Sharing the field among bonds: the XYZ model in a field on an infinite decorated chain of three sites per cell

Each site has a spin ½ with Pauli matrices X, Y, Z, and a string is a product of these. H is the sum of h over all shifts of the site numbers by multiples of 3. Enclose the ground-state energy per cell, e₀, for
  (a) h = −5X₁X₂ − Y₁Y₂ − 5X₁X₃ − 2X₁X₄ + Y₁Y₄ + Z₁Z₄ − 4X₁X₅ + Y₁Y₅ + Z₁Z₅ − 8Z₁ − 8Z₂ − 6Z₃
  (b) h = −4X₁X₂ + 2Z₁Z₂ − 4X₁X₃ − 4X₁X₄ − 4X₁X₅ − Y₁Y₅ − 4Z₁ − 4Z₂ − 8Z₃
  (c) h = −8X₁X₂ − 3Y₁Y₂ + Z₁Z₂ − 19X₁X₃ − 9Y₁Y₃ − Z₁Z₃ − 8X₁X₄ − 3Y₁Y₄ + Z₁Z₄ − 17X₁X₅ − 7Y₁Y₅ + Z₁Z₅ − 42Z₁ − 18Z₂ − 12Z₃
  (d) h = −2X₁X₂ + Y₁Y₂ + 2Z₁Z₂ − 2X₁X₃ + Y₁Y₃ + 2Z₁Z₃ − 5X₁X₄ − 2Y₁Y₄ − Z₁Z₄ − 6X₁X₅ + 2Z₁Z₅ − 12Z₁ − 6Z₂ − 2Z₃

Bounds are rounded outwards (lower ones down, upper ones up). Percentages come from the rounded numbers as printed.

(a) Giving each term its own lowest eigenvalue, e₀ ≥ −43. On one bond, ZZ = q = ±1 is conserved, so YY = −qXX and the second Z is q times the first. That leaves two anticommuting strings, so xXX + yYY + zZZ with fields −b and −b′ has the lowest level qz − √((x − qy)² + (b + qb′)²), listed below for q = 1 and then −1. Each site's field may be divided among its bonds so as to raise the total. Split h, up to shifts, into the left sides of
  −5X₁X₂ − Y₁Y₂ − (3/2)Z₁ − (7/2)Z₂ ≥ min(−√(4² + 5²), −√(6² + 2²)) = −√41
  −5X₁X₃ − (1/2)Z₁ − 6Z₃ ≥ min(−√(5² + (13/2)²), −√(5² + (11/2)²)) = −√269/2
  −2X₁X₄ + Y₁Y₄ + Z₁Z₄ − 2Z₁ − 2Z₄ ≥ min(1 − √(3² + 4²), −1 − √(1² + 0²)) = −4
  −4X₁X₅ + Y₁Y₅ + Z₁Z₅ − 2Z₁ − (9/2)Z₅ ≥ min(1 − √(5² + (13/2)²), −1 − √(3² + (5/2)²)) = 1 − √269/2
So e₀ ≥ −3 − √41 − √269 ≥ −25.8044.

For an upper bound, take these blocks side by side (unnormalized, with Z = 1 on ↑), repeated every three sites:
  7|↑↑⟩ + 3|↑↓⟩ + 4|↓↑⟩ + 2|↓↓⟩ on sites 1 and 5, with ⟨X₁⟩ = 34/39, ⟨Y₁⟩ = ⟨Y₅⟩ = 0, ⟨Z₁⟩ = 19/39, ⟨X₅⟩ = 29/39, ⟨Z₅⟩ = ⟨X₁X₅⟩ = 2/3, ⟨Y₁Y₅⟩ = −2/39, ⟨Z₁Z₅⟩ = 14/39
  3|↑⟩ + |↓⟩ on site 3, with ⟨X₃⟩ = 3/5, ⟨Z₃⟩ = 4/5
A term's mean is the product of its parts' means in the blocks. This gives ⟨h⟩ = −5·(34/39)·(29/39) − 5·(34/39)·(3/5) − 2·(34/39)·(34/39) + (19/39)·(19/39) − 4·(2/3) − 2/39 + 14/39 − 8·(19/39) − 8·(2/3) − 6·(4/5) ≤ −23.5291.

Hence −25.8044 ≤ e₀ ≤ −23.5291, a gap of 9.7% of the trial energy's depth below the spectrum's mean (at 0). A ring of 12 sites gives −23.871 (uncertified).

(b) Term by term, e₀ ≥ −35. Split h, up to shifts, into the left sides of
  −4X₁X₂ + 2Z₁Z₂ − 3Z₁ − 3Z₂ ≥ min(2 − √(4² + 6²), −2 − √(4² + 0²)) = −6
  −4X₁X₃ − 8Z₃ ≥ min(−√(4² + 8²), −√(4² + 8²)) = −4√5
  −4X₁X₄ ≥ min(−√(4² + 0²), −√(4² + 0²)) = −4
  −4X₁X₅ − Y₁Y₅ − Z₁ − Z₅ ≥ min(−√(3² + 2²), −√(5² + 0²)) = −5
So e₀ ≥ −15 − 4√5 ≥ −23.9443.

For an upper bound, take these blocks side by side, repeated every three sites:
  6|↑↑⟩ + 4|↑↓⟩ + 5|↓↑⟩ + 3|↓↓⟩ on sites 1 and 2, with ⟨X₁⟩ = 42/43, ⟨Y₁⟩ = ⟨Y₂⟩ = 0, ⟨Z₁⟩ = 9/43, ⟨X₂⟩ = 39/43, ⟨Z₂⟩ = 18/43, ⟨X₁X₂⟩ = 38/43, ⟨Z₁Z₂⟩ = 2/43
  4|↑⟩ + |↓⟩ on site 3, with ⟨X₃⟩ = 8/17, ⟨Z₃⟩ = 15/17
This gives ⟨h⟩ = −4·(38/43) + 2·(2/43) − 4·(42/43)·(8/17) − 4·(42/43)·(42/43) − 4·(42/43)·(39/43) − 4·(9/43) − 4·(18/43) − 8·(15/17) ≤ −22.2105.

Hence −23.9443 ≤ e₀ ≤ −22.2105, a gap of 7.8% of the trial energy's depth below the spectrum's mean (at 0). A ring of 12 sites gives −22.261.

(c) Term by term, e₀ ≥ −150. Split h, up to shifts, into the left sides of
  −8X₁X₂ − 3Y₁Y₂ + Z₁Z₂ − 6Z₁ − 6Z₂ ≥ min(1 − √(5² + 12²), −1 − √(11² + 0²)) = −12
  −19X₁X₃ − 9Y₁Y₃ − Z₁Z₃ − 12Z₁ − 12Z₃ ≥ min(−1 − √(10² + 24²), 1 − √(28² + 0²)) = −27
  −8X₁X₄ − 3Y₁Y₄ + Z₁Z₄ − 6Z₁ − 6Z₄ ≥ −12
  −17X₁X₅ − 7Y₁Y₅ + Z₁Z₅ − 12Z₁ − 12Z₅ ≥ min(1 − √(10² + 24²), −1 − √(24² + 0²)) = −25
So e₀ ≥ −76.

Both values of q tie on every bond, as these fields are tuned to make a product state exact. With ⟨Z⟩ = 2/3 and ⟨X⟩ = √5/3 on every site, ⟨h⟩ = −52·(5/9) + 2·(4/9) − 72·(2/3) = −76. The bounds meet, so e₀ = −76.

(d) Term by term, e₀ ≥ −46. Split h, up to shifts, into the left sides of
  −2X₁X₂ + Y₁Y₂ + 2Z₁Z₂ − 2Z₁ − 2Z₂ ≥ min(2 − √(3² + 4²), −2 − √(1² + 0²)) = −3
  −2X₁X₃ + Y₁Y₃ + 2Z₁Z₃ − 2Z₁ − 2Z₃ ≥ −3
  −5X₁X₄ − 2Y₁Y₄ − Z₁Z₄ − 2Z₁ − 2Z₄ ≥ min(−1 − √(3² + 4²), 1 − √(7² + 0²)) = −6
  −6X₁X₅ + 2Z₁Z₅ − 4Z₁ − 4Z₅ ≥ min(2 − √(6² + 8²), −2 − √(6² + 0²)) = −8
So e₀ ≥ −20.

With ⟨Z⟩ = 1/2 and ⟨X⟩ = √3/2 on every site, ⟨h⟩ = −15·(3/4) + 5·(1/4) − 20·(1/2) = −20. The bounds meet, so e₀ = −20.